Ising model on the maple-leaf lattice: how to share the energy among clusters

The infinite maple-leaf lattice consists of the integer points (x, y) with x + 3y not divisible by 7, with metric R² = x² + xy + y². Each site has a spin σ = ±1, and H = Σ J σᵢσⱼ − Σ h σᵢ, counting each pair once, with couplings labelled by symmetry class.

class | R² | example | pairs per site
1 | 1 | (1,0) to (2,0) | 1
1′ | 1 | (1,0) to (0,1) | 1
1″ | 1 | (0,1) to (1,1) | 1/2
2′ | 3 | (2,0) to (0,1) | 1

Bound the ground-state energy per site, E₀, for (J₁, J₁′, J₁″, J₂′, h) = (2, 2, 1, 2, 7), (4, 3, 4, 1, 4) and (4, 2, 3, 2, 6).

With spatial averages M = ⟨σ⟩ and C = ⟨σᵢσⱼ⟩, the energy per site is E = J₁C₁ + J₁′C₁′ + (1/2)J₁″C₁″ + J₂′C₂′ − hM. If a cluster's energy ε averages to E over its symmetry images, then E₀ ≥ min ε. Equal shares divide each coefficient by the number of such terms in the cluster. Optimized shares, from a linear program, move weight between terms that are congruent under the lattice's symmetries. Consistent marginals also allow differences of congruent products that are not in H, which average to zero too. Every bound is checked exactly on all states. The clusters need not be nested, and a site's letter also stands for its value.

sites | cluster | terms in M, C₁, C₁′, C₁″, C₂′ | states up to symmetry
6 | a (2,−1), b (1,0), c (2,0), d (0,1), e (1,1), f (2,1) | 6, 3, 3, 3, 3 | 24
8 | a (1,0), b (2,0), c (−1,1), d (0,1), e (1,1), f (2,1), g (−1,2), k (0,2) | 8, 6, 4, 3, 4 | 136
12 | a (2,0), b (0,1), c (1,1), d (2,1), e (3,1), f (0,2), g (2,2), k (−1,3), l (0,3), m (1,3), o (2,3), p (0,4) | 12, 6, 6, 6, 6 | 700

The 6-site cluster can be checked by hand. The table below lists its states up to symmetry, with their sums of the terms in M, C₁, C₁′, C₁″, C₂′, and their energies.
For (2, 2, 1, 2, 7), equal shares for (M, C₁, C₁′, C₁″, C₂′) are (−7/6, 2/3, 2/3, 1/6, 2/3), which gives ε₁ ≥ −9/2. Adding (1/6)(a + d + f) − (1/6)(b + c + e), which averages to 0, gives ε₁′ ≥ −23/6.
For (4, 3, 4, 1, 4), equal shares are (−2/3, 4/3, 1, 2/3, 1/3), which gives ε₂ ≥ −14/3. Adding (2/9)(a + d + f) − (2/9)(b + c + e), which averages to 0, gives ε₂′ ≥ −34/9.
For (4, 2, 3, 2, 6), equal shares are (−1, 4/3, 2/3, 1/2, 2/3), which gives ε₃ ≥ −31/6. Adding (11/30)(a + d + f) − (11/30)(b + c + e), which averages to 0, gives ε₃′ ≥ −37/10.

abcdef | sums of its terms | 6ε₁ | 6ε₁′ | 3ε₂ | 9ε₂′ | 6ε₃ | 30ε₃′
++++++ | 6, 3, 3, 3, 3 | −3 | −3 | 18 | 54 | 21 | 105
+++++− | 4, 3, 1, 1, 1 | −7 | −9 | 10 | 26 | 11 | 33
++++−+ | 4, −1, 1, 1, 1 | −23 | −21 | −6 | −14 | −21 | −83
++++−− | 2, −1, 3, −1, −1 | −11 | −11 | −2 | −6 | −15 | −75
+++−+− | 2, 3, −1, −1, −1 | −11 | −15 | 2 | −2 | 1 | −39
+++−−+ | 2, −1, −1, 3, −1 | −23 | −23 | −6 | −18 | −19 | −95
+++−−− | 0, −1, 1, 1, −3 | −11 | −13 | −2 | −10 | −13 | −87
++−+−+ | 2, −1, −1, −1, −1 | −27 | −23 | −14 | −34 | −31 | −111
++−+−− | 0, −1, 1, 1, −3 | −11 | −9 | −2 | −2 | −13 | −43
++−−++ | 2, −1, −1, −1, 3 | −11 | −11 | −10 | −30 | −15 | −75
++−−+− | 0, −1, −3, 1, 1 | −11 | −13 | −10 | −34 | −13 | −87
++−−−+ | 0, −1, −3, 1, 1 | −11 | −9 | −10 | −26 | −13 | −43
++−−−− | −2, −1, −1, 3, −1 | 5 | 5 | 2 | 6 | 5 | 25
+−++−− | 0, −1, 1, −3, 1 | 1 | 3 | −6 | −14 | −9 | −23
+−+−+− | 0, −1, 1, −3, 1 | 1 | −1 | −6 | −22 | −9 | −67
+−+−−− | −2, −1, 3, −1, −1 | 17 | 17 | 6 | 18 | 9 | 45
+−−+−+ | 0, 3, −3, −3, −3 | −15 | −9 | −6 | −6 | −9 | 21
+−−+−− | −2, 3, −1, −1, −1 | 17 | 21 | 10 | 38 | 25 | 169
+−−−+− | −2, −1, −1, −1, 3 | 17 | 17 | −2 | −6 | 9 | 45
+−−−−− | −4, 3, 1, 1, 1 | 49 | 51 | 26 | 82 | 59 | 317
−++−+− | 0, 3, −3, −3, −3 | −15 | −21 | −6 | −30 | −9 | −111
−++−−− | −2, −1, −1, −1, −1 | 1 | −3 | −6 | −26 | −7 | −79
−+−−−− | −4, −1, 1, 1, 1 | 33 | 31 | 10 | 26 | 27 | 113
−−−−−− | −6, 3, 3, 3, 3 | 81 | 81 | 42 | 126 | 93 | 465

For (2, 2, 1, 2, 7), take σ = −1 only where 2x − y ≡ 1, 6 mod 7 (6-site cell). Its moments (M, C₁, C₁′, C₁″, C₂′) are (1/3, −1/3, −1/3, 1, −1/3), so E₀ ≤ −23/6. The table gives a lowest state of each cluster under equal shares, and its lower bounds. Gaps, in brackets, are relative to the ordering energy (a uniformly random configuration’s energy minus this one’s), 23/6. Consistent marginals gain nothing over optimized shares on these clusters. An entry “same” repeats the bound to its left.

sites | lowest state | equal | optimized
6 | ++−+−+ | −9/2 (17%) | −23/6
8 | +++−−+++ | −17/3 (48%) | −23/6
12 | +−−+−+−+−++− | −11/2 (43%) | same

So E₀ = −23/6. On 6 sites equal shares pick ++−+−+, which, averaged over the cluster's symmetries, gives ⟨b⟩ = −1/3 but ⟨a⟩ = 1, although these are congruent.

For (4, 3, 4, 1, 4), take σ = −1 only where 2x − y ≡ 1, 2, 6, 8, 12, 13, 17, 18 mod 21 (18-site cell). Its moments are (1/9, −1/3, −7/9, 1/9, 1/9), so E₀ ≤ −34/9. Gaps, in brackets, are relative to the ordering energy, 34/9. Consistent marginals gain nothing over optimized shares on these clusters.

sites | lowest state | equal | optimized
6 | ++−+−+ | −14/3 (24%) | −34/9
8 | +++−−+++ | −13/3 (15%) | −34/9
12 | +−−+−+−+−++− | −6 (59%) | same

So E₀ = −34/9.

For (4, 2, 3, 2, 6), take σ = −1 only where 9x − y ≡ 1, 2, 4, 6, 17, 19, 22, 24, 26, 30, 32, 34, 37, 39, 50, 52, 54, 55 mod 56 (48-site cell). Its moments are (1/4, 1/6, −1/2, −1/2, −1/2), so E₀ ≤ −43/12. Gaps, in brackets, are relative to the ordering energy, 43/12. Consistent marginals gain nothing over optimized shares on these clusters.

sites | lowest state | equal | optimized
6 | ++−+−+ | −31/6 (44%) | −37/10 (3.3%)
8 | +++−−+++ | −29/6 (35%) | −37/10 (3.3%)
12 | +−−+−+−+−++− | −13/2 (81%) | same

So −37/10 ≤ E₀ ≤ −43/12.

The linear programs for the two largest clusters took 0.05 s on 8 sites and 0.2 s on 12 sites.